Two qubits with XX coupling, and two modes with longitudinal and transverse coupling

With Pauli matrices X, Y, Z and untruncated oscillators a and b, in units of a's quantum,
H = 0.5(Z₁ + Z₂) − 0.25X₁X₂ + a†a + b†b + 0.6(Z₁ + Z₂)(a + a†) + (0.4X₁ + 0.2X₂)(b + b†).
Bound the ground energy E from below, by sums of squares and by constraints on the ground state's moments.

Bounds are rounded outwards (lower ones down, upper ones up). Gaps and percentages come from the printed numbers, unless stated otherwise.

H is real and commutes with Z₁Z₂(−1)^(b†b). A Ritz state with up to 16 quanta gives E ≤ −2.50026227, which is S ≈ 1.47 below the uncoupled level at −1.031. Dropping the squares A†A with A = 0.6(Z₁ + Z₂) + a and A†A with A = 0.4X₁ + 0.2X₂ + b leaves −0.92 + 0.5(Z₁ + Z₂) − 0.41X₁X₂ − 0.72Z₁Z₂, so E ≥ −2.7208, a gap of 0.15 S.

Any other squares A†A may be dropped too, if what remains acts on the qubits alone. Letting A combine a, a†, b, b† and qubit operators of the same symmetry gives −2.5252, closing 89% of that gap. Further terms in A, the best pair first, with the runners-up in brackets:
X₁b and X₁b†: −2.5122, 95% closed (in their place, the pair with X₁a would reach about −2.5122 and that with X₁Z₂b −2.5124).
Z₁a and Z₁a†: −2.5019, 99% closed (in their place, the pair with Z₁Z₂a would reach about −2.5062 and that with iZ₁Y₂b −2.5086).
Y₁Y₂a and Y₁Y₂a†: −2.50117, 99.6% closed (in their place, the pair with X₁X₂a would reach about −2.50118 and that with iX₁Y₂a −2.50118).

Pruned and rounded, such a certificate is H = R + Σ Qᵢⱼvᵢ†vⱼ, with Q positive semidefinite and given by its lower triangle:
v = (1, Z₁, Z₂, X₁X₂, iX₁Y₂, a, a†, X₁b, X₁b†),
Q = [0.285; 0.312, 0.748; −0.047, 0.287, 0.382; 0.176, 0.208, −0.021, 0.222; −0.186, −0.281, −0.02, −0.235, 0.262; −0.011, 0.563, 0.601, −0.033, −0.04, 0.987; 0.011, 0.037, −0.001, 0.033, −0.04, 0, 0.013; 0.322, 0.152, −0.022, 0.129, −0.087, −0.016, −0.057, 0.959; 0.078, 0.152, 0.022, 0.071, −0.087, 0.057, 0.016, 0, 0.041].
Expanding reproduces H's terms with oscillators, for example:
Z₁a: 0.563 + 0.037 = 0.6
Z₂a: 0.601 − 0.001 = 0.6
X₁b: 0.322 + 0.078 = 0.4
X₂b: 0.129 + 0.071 = 0.2
a†a: 0.987 + 0.013 = 1
b†b: 0.959 + 0.041 = 1
a: −0.011 + 0.011 = 0
iY₁b: 0.152 − 0.152 = 0
iY₂b: 0.087 − 0.087 = 0
X₁X₂a: −0.033 + 0.033 = 0
What remains is R = −1.953 − 0.124(Z₁ − Z₂) − 0.562(X₁X₂ + Y₁Y₂) − 0.574Z₁Z₂, whose lowest eigenvalue gives E ≥ −2.531. This short version closes 86% of the first gap.

Allowing every A that is linear in the oscillators is the same as minimizing ⟨H⟩ over moments of degree 2 with all ⟨A†A⟩ ≥ 0, and gives −2.500285. An eigenstate also has ⟨[H, O]⟩ = 0, which that optimum violates. Of the most violated cases, these four gain most, with shares from unrounded bounds:
[H, Y₁Y₂a] = −0.6i(X₁Y₂ + Y₁X₂) − i(X₁Y₂a + Y₁X₂a) − Y₁Y₂a − 1.2i(X₁Y₂a² + X₁Y₂a†a + Y₁X₂a² + Y₁X₂a†a) + 0.4i(Y₁Z₂ab + Y₁Z₂b†a) + 0.8i(Z₁Y₂ab + Z₁Y₂b†a) has the mean 0.0017. Imposed alone, it closes 1.2% of what is left.
[H, X₁X₂a] = 0.6i(X₁Y₂ + Y₁X₂) − X₁X₂a + i(X₁Y₂a + Y₁X₂a) + 1.2i(X₁Y₂a² + X₁Y₂a†a + Y₁X₂a² + Y₁X₂a†a) has the mean −0.0015. Imposed alone, it closes under 1% of what is left.
[H, Z₁a] = −0.6 − 0.6Z₁Z₂ − Z₁a + 0.5iY₁X₂a − 0.8i(Y₁ab + Y₁b†a) has the mean 3.4e-4. Imposed alone, it closes under 1% of what is left.
[H, Z₁Z₂a] = −0.6(Z₁ + Z₂) − Z₁Z₂a − 0.8i(Y₁Z₂ab + Y₁Z₂b†a) − 0.4i(Z₁Y₂ab + Z₁Y₂b†a) has the mean −3.2e-4. Imposed alone, it closes under 1% of what is left.
A ground state has ⟨O†[H, O]⟩ ≥ 0 as well, since O cannot lower its energy. The cases that limit the fourth moments are
O = a²: ⟨1.2(Z₁a†²a + Z₂a†²a) + 2a†²a²⟩ ≤ 0.
O = ab: ⟨0.4X₁a†b†a + 0.2X₂a†b†a + 0.6(Z₁a†b†b + Z₂a†b†b) + 2a†b†ab⟩ ≤ 0.
O = b²: ⟨0.8X₁b†²b + 0.4X₂b†²b + 2b†²b²⟩ ≤ 0.

In the table O runs over the products whose commutator fits the degree, and ⟨Oᵢ†[H, Oⱼ]⟩ is a positive matrix.
constraints | moments | lower bound | gap/S | time
degree 2: squares | 65 | −2.500285 | 1.5e-5 | 20 ms
and [H, O] | 65 | −2.500280 | 1.2e-5 | 20 ms
and O†[H, O] | 65 | −2.500280 | 1.2e-5 | 40 ms
degree 4: squares alone | 291 | −2.500285 | 1.5e-5 | 0.2 s
and O†[H, O] for O = a², ab, b² | 291 | −2.5002655 | 2.2e-6 | 0.2 s
and [H, O] | 291 | −2.5002639 | 1.1e-6 | 0.3 s
and O†[H, O] | 291 | −2.50026228* | 6.8e-9 | 0.5 s
*Proved, but the solver was too inaccurate to tell whether these constraints give more.
Squares of degree 4 alone gain nothing, as their quartic terms cannot cancel. The solver's residuals are bounded with the ground state's ‖aᵏψ‖ ≤ 1.2ᵏ and ‖bᵏψ‖ ≤ 0.6ᵏ, which follow from taking those powers for O. Maximizing ⟨H⟩ under the last row's constraints gives E ≤ −2.5002621 with no trial state.

With ⟨H⟩ held below the Ritz bound, the sixth row encloses these moments of the equal mixture of ground states:
moment | first row's optimum (uncertified) | proved
⟨Z₁⟩ | −0.976 | [−0.9760, −0.9759]
⟨Z₂⟩ | −0.989 | [−0.9889, −0.9888]
⟨X₁X₂⟩ | 0.096 | [0.0959, 0.0960]
⟨Z₁a⟩ | −1.157 | [−1.1574, −1.1573]
⟨Z₂a⟩ | −1.170 | [−1.1697, −1.1696]
⟨X₁b⟩ | −0.104 | [−0.1042, −0.1041]
⟨X₂b⟩ | −0.064 | [−0.0644, −0.0643]
⟨a²⟩ | 1.396 | [1.3961, 1.3963]
⟨a†a⟩ | 1.391 | [1.3912, 1.3913]